25 particles with the Coulomb repulsion 1/r in a periodic 3D cell

25 identical classical particles lie in a periodic cell of volume 25, which is a 1 : 1 : 2 box. They and their images interact by v(r) = 1/r, in a uniform neutralizing background. Enclose e₀, the least value of the energy per particle e.

Bounds, including those on the frustration, are rounded outwards (lower ones down, upper ones up). Gaps come from the printed bounds.

The edges are 2.321, 2.321, 4.642, and the wave exp(2πik·x) with indices (n₁ n₂ n₃) has k² = q/21.544, where q = 4n₁² + 4n₂² + n₃². Take Ewald's split v = s + w with s = erfc(√π r)/r, and let a hat denote the Fourier transform. Then e = b + ½ Σ s(r) + ½ Σ m ŵ(k). The first sum is over a particle's partners and images, averaged over particles, and the second over k ≠ 0, with m = |Σ exp(2πik·x)|²/625. The constant is b = [−ŝ(0) − w(0)]/2 = −1.5. Both sums are nonnegative, and a particle's own images give 5.15×10⁻⁹, so e₀ ≥ −1.5000.

A Bravais lattice fits if its reciprocal basis has integer indices with determinant ±25. The best found are:
basis | q | first three r (partners) | ½ Σ s | ½ Σ m ŵ | e, at most
(1 2 2) (0 0 5) (2 −1 −2) | 24, 25, 24 | 1.038 (4), 1.098 (2), 1.192 (4) | 0.029329 | 0.032305 | −1.43836
(2 −1 −1) (1 2 2) (0 2 −3) | 21, 24, 25 | 1.038 (6), 1.137 (2), 1.313 (2) | 0.0322 | 0.0364 | −1.4314
(2 −1 1) (1 −1 −4) (1 2 −2) | 21, 24, 24 | 0.974 (2), 1.038 (2), 1.098 (2) | 0.0338 | 0.0375 | −1.4287
(2 −1 1) (2 1 −2) (1 2 3) | 21, 24, 29 | 0.933 (2), 1.133 (2), 1.137 (2) | 0.03461 | 0.03703 | −1.4283
None of 304 numerical descents beats the first.

Following Delsarte and Yudin, move a function g(x) = Σ g_k cos(2πk·x)/25 from the first sum to the second. Both stay nonnegative if g lies below s summed over images and g_k ≥ −ŵ(k), and the bound rises by [g₀ − g(0)]/2. Linear programs find g, and Taylor bounds on boxes prove the inequality. Gaps are relative to the 0.0616 between b and the upper bound. Unused waves have g_k = 0, so their ½ Σ m ŵ is dropped, which is listed for the best trial on the same scale. The relaxed (dual) optimum can give an unused wave an impossible m ≤ −0.002, and the first with k² < 5.5 is named.
q up to | waves | lower bound | gap | dropped | violated | seconds
5 | 16 | −1.4970 | 95% | 52% | m(1 0 2) = −0.45 | 0.2
13 | 54 | −1.4800 | 68% | 52% | m(0 0 4) = −0.25 | 0.3
25 | 150 | −1.4626 | 39% | 13% | m(2 1 4) = −0.11 | 0.6
52 | 394 | −1.44428 | 9.6% | 0.10% | m(1 0 7) = −0.14 | 1.2
77 | 732 | −1.44354 | 8.4% | under 0.1% | m(2 0 8) = −0.029 | 3.2
105 | 1172 | −1.44342 | 8.2% | under 0.1% | m(5 1 2) = −0.011 | 5.9
So −1.44342 ≤ e₀ ≤ −1.43836.

Some waves of the best certificate, with m averaged over those related by symmetry (uncertified; 0 means zero within the solvers' tolerance):
indices | number | q | k | ŵ | ŵ + g_k | m, relaxed | m, trial
(0 0 1) | 2 | 1 | 0.215 | 5.93 | 5.98 | 0 | 0
(0 0 2) | 2 | 4 | 0.431 | 0.957 | 0.981 | 0 | 0
(1 0 0) | 4 | 4 | 0.431 | 0.957 | 0.973 | 0 | 0
(0 0 4) | 2 | 16 | 0.862 | 0.0416 | 0.0311 | 0 | 0
(2 0 0) | 4 | 16 | 0.862 | 0.0416 | 0.0232 | 0 | 0
(1 1 3) | 8 | 17 | 0.888 | 0.0338 | 0.0202 | 0 | 0
(2 0 1) | 8 | 17 | 0.888 | 0.0338 | 0.0166 | 0 | 0
(1 0 4) | 8 | 20 | 0.963 | 0.0186 | 0.00872 | 0 | 0
(2 0 2) | 8 | 20 | 0.963 | 0.0186 | 0.0052 | 0 | 0
(2 1 0) | 8 | 20 | 0.963 | 0.0186 | 0.0031 | 0 | 0
(2 1 1) | 16 | 21 | 0.987 | 0.0153 | 0.0017 | 0 | 0
(1 1 4) | 8 | 24 | 1.055 | 0.00863 | 0.0014 | 0 | 0
(2 1 2) | 16 | 24 | 1.055 | 0.00863 | 0 | 0.053 | 0.25
(0 0 5) | 2 | 25 | 1.077 | 0.00716 | 0.00071 | 0 | 1
(2 0 3) | 8 | 25 | 1.077 | 0.00716 | 0 | 0.65 | 0
(1 0 5) | 8 | 29 | 1.160 | 0.00345 | 0 | 0.047 | 0
(2 1 3) | 16 | 29 | 1.160 | 0.00345 | 0 | 0.055 | 0.25
(2 0 4) | 8 | 32 | 1.219 | 0.00202 | 0 | 0.15 | 0
(2 2 0) | 4 | 32 | 1.219 | 0.00202 | 0 | 0.61 | 0
(1 1 5) | 8 | 33 | 1.238 | 0.00169 | 0 | 0.013 | 0
Over all waves, and from unrounded values, the trial's ½ Σ (ŵ + g_k) m is 39% of the gap, with 14% from (0 0 5), and its pairs' s − g is the rest.

The infinite bcc crystal has e = −1.44423. This cell provably frustrates it, by between 0.00081 and 0.0059 per particle.